Two-sided bounds on the ionization energies of IF

IF has a bond of 1.92 Å, with z pointing from I to F. Ĥ is the Coulomb Hamiltonian of 10 electrons (24 more are frozen) in 8 orbitals: 3π⁴ 7σ² 4π⁴ of Hartree–Fock (RHF) in def2-TZVP (whose core potential replaces a further 28 electrons, not counted in the labels), and the span of their 3 most occupied MP2 natural virtuals. Its rounded integrals define a finite-basis problem, not the continuum one. Energies are in eV, with totals counted from E(RHF) = −396.098 Eh. The Fock levels are 3π −18.02, 7σ −17.12, 4π −11.00, 8σ 7.12 and 5π 27.94. Percentages are uncertified weights of vectors in excitations i → a of the RHF determinant (only the largest are listed).

ψ is the lowest of 326 ¹A₁ states (in C₂v). Bound the vertical ionization energies I₁ ≤ I₂ ≤ …, counted within each symmetry, to ²B₂ and ²A₁ states of IF⁺ in the same orbitals, with trial spaces of up to n + 1 holes and n particles (1h, 2h1p, …) and sharp floors under higher levels. Bounds are rounded outwards. Widths are taken from the printed bounds; other table entries, intermediate steps and diagnostics use unrounded values.

As exceptions, the intervals for I + ε and comparisons between bounds come from the printed numbers. In the tables, the Ritz value θ₁ is an upper bound, and so is rounded up.

A converged Temple bound fixes ψ's energy at −2.3755. Counted from there, Ritz values θ_j are upper bounds on I_j. Let W be the Gram matrix of their residuals, with W₁₁ = σ₁². Let β_m be level m + 1, rounded down after an untimed diagonalization and proved by a Cholesky factorization, so that I_(m+1) ≥ β_m. If θ_m < β_m, the eigenvalues of the m×m matrix θ_j δ_jk − W_jk/√((β_m − θ_j)(β_m − θ_k)) are lower bounds on I₁ to I_m (Lehmann; Temple for m = 1).

²B₂ has 602 states, beginning with 95% 4π hole, 88% 3π hole, 98% 7σ 4π → 8σ and 41% 7σ 4π → 8σ, and β₁ = 15.35, β₂ = 23.06 and β₃ = 27.74. The bare 4π hole has θ = 10.997 + 2.376, and 7.3% of its variance is from 2h1p terms; its largest part is 39% 3π² 4π → 5π². At 3h2p, θ₁ = 10.840, θ₂ = 15.637, W₁₁ = 13.72, W₂₂ = 28.26 and |W₁₂| = 4.789. Temple gives I₁ ≥ 10.840 − 13.72/(15.35 − 10.840) ≈ 7.79. For m = 2 the diagonal is 10.840 − 13.72/12.220 = 9.72 and 15.637 − 28.26/7.423 = 11.83, and the coupling 4.789/√(12.220×7.423) = 0.503, so I₁ ≥ 9.60 and I₂ ≥ 11.94.
space | size | ms | θ₁ | σ₁ | I₁ ≥ (m = 1) | I₁ ≥ (m = 2) | I₁ ≥ (m = 3) | I₂ without β₁
1h | 2 | 2 | 13.38 | 13.5 | −78.28 | −93.91 | – | [−5.05, 20.40]
2h1p | 23 | 2 | 12.81 | 11.9 | −42.86 | −5.38 | 0.22 | [9.96, 16.27]
3h2p | 123 | 5 | 10.85 | 3.70 | 7.79 | 9.60 | 3.72 | [11.94, 15.64]
4h3p | 327 | 13 | 10.81 | 3.04 | 8.76 | 10.02 | 10.24 | [15.20, 15.38]
5h4p | 517 | 29 | 10.731 | 0.599 | 10.653 | 10.701 | 10.709 | [15.343, 15.362]
6h5p | 590 | 39 | 10.7290 | 0.247 | 10.7157 | 10.7240 | 10.7253 | [15.3592, 15.3599]
At 2h1p, m = 3 is 4.4 times as tight as Temple. At 3h2p, m = 3 is 2.3 times looser than Temple.

²A₁ has 580 states, beginning with 94% 7σ hole, 64% 4π² → 8σ, 52% 4π² → 8σ and 96% 3π 4π → 8σ, and β₁ = 19.05, β₂ = 19.58 and β₃ = 21.75. The bare 7σ hole has θ = 17.123 + 2.376, and 39% of its variance is from 2h1p terms; its largest part is 36% 3π² 7σ → 5π². At 3h2p, Temple gives I₁ ≥ 16.814 − 4.746²/(19.05 − 16.814) ≈ 6.74.
space | size | ms | θ₁ | σ₁ | I₁ ≥ (m = 1) | I₁ ≥ (m = 2) | I₁ ≥ (m = 3)
1h | 1 | 2 | 19.50 | 14.0 | – | – | –
2h1p | 18 | 3 | 17.62 | 8.46 | −32.19 | – | −296
3h2p | 114 | 3 | 16.82 | 4.75 | 6.74 | – | −19.77
4h3p | 316 | 12 | 16.63 | 0.849 | 16.33 | 0.82 | 15.91
5h4p | 501 | 48 | 16.625 | 0.512 | 16.516 | 16.535 | 16.572
6h5p | 572 | 41 | 16.6227 | 0.0434 | 16.6219 | 16.6220 | 16.6223
At 5h4p, m = 3 is 2.1 times as tight as Temple. At 4h3p, m = 2 is 53 times looser than Temple.

The best bounds, including those from β, compare with Koopmans' theorem (ε is the Fock level, as rounded) as follows, for the distinct tabulated levels enclosed to within 2 eV:
state | largest part | I | width/I | Koopmans' −ε | I + ε
1 ²B₂ | 95% 4π hole | [10.7253, 10.7290] | 0.034% | 11.00 | [−0.2747, −0.2710]
2 ²B₂ | 88% 3π hole | [15.3592, 15.3599] | 0.0046% | 18.02 | [−2.6608, −2.6601]
1 ²A₁ | 94% 7σ hole | [16.6223, 16.6227] | 0.0024% | 17.12 | [−0.4977, −0.4973]

So 2 ²B₂ lies at least 1.2624 eV below 1 ²A₁, against Koopmans' order.